Extinction rate of a population with dormancy

Each site of an infinite chain is empty (0) or holds a particle (active, A, or dormant, D). Strings of adjacent sites change as follows:
A → 0 at rate 1
A → D at rate 2
D → A at rate 0.5
A0 → AA and 0A → AA at rate 0.5 each
AD → AA and DA → AA at rate 0.25 each
AA → AD and AA → DA at rate 2 each
Bound the gap α above the empty state: the supremum of the rates at which the mean particle number decays exponentially from every finite start.

Bounds are rounded outwards (lower ones down, upper ones up). The percentage width comes from the printed bounds.

Let [w] count the occurrences of a pattern w, with * for any site, and let a prime denote the expected rate of change. Empty sites can be eliminated, as in [A0] = [A] − [AA] − [AD]. Then
[A]′ = −2[A] + 0.5[D] − 5[AA] − 0.25[AD] − 0.25[DA]
[D]′ = 2[A] − 0.5[D] + 4[AA] − 0.25[AD] − 0.25[DA]

Lower bounds. These equations need not close. It is enough to find a combination F, at least a multiple of the particle number, with F′ ≤ −γF in every finite configuration; then α ≥ γ.
- F = [A] + [D] has F′ = −[AA] − 0.5[AD] − 0.5[DA]. On the configurations A, D, AA, AD, DA, DD, −F′/F is 0, 0, 0.50, 0.25, 0.25, 0. In general −F′ = [AA] + 0.5[AD] + 0.5[DA] ≥ 0, which does not show decay.

Upper bounds. Ending the process once its particles span more than 2 sites only speeds the decay. The shapes A, D, AA, AD, DA, DD then have the generator G = [[−4,2,1,0,0,0], [0.5,−0.5,0,0,0,0], [2,0,−11,4,4,0], [0,1,0.75,−4.25,0,2], [0,1,0.75,0,−4.25,2], [0,0,0,0.5,0.5,−1]]. The vector f = (25, 35, 27, 31, 31, 36) has −Gf = (3, 5, −1, 4.5, 4.5, 5) ≤ 0.146f, so α ≤ 0.146. Widths 1, 2, 3, 5, 7 with f optimized give 0.235, 0.139, 0.0994, 0.0734, 0.0667 (the last in 2 s).

An F with F′ ≥ −γF likewise gives α ≤ γ. Linear programs over the patterns up to each length, verified in integers, give:
length | α ≥ | α ≤ | seconds
1 | none | 0.178 | 0.2
2 | 0.0583 | 0.0939 | 0.2
3 | 0.0630 | 0.0755 | 0.3
4 | 0.0637 | 0.0695 | 0.8
5 | 0.0639 | 0.0668 | 9

So 0.0639 ≤ α ≤ 0.0667, a width of 4.2% of the upper bound. Of the lengths tried, 2 is the first to prove exponential extinction.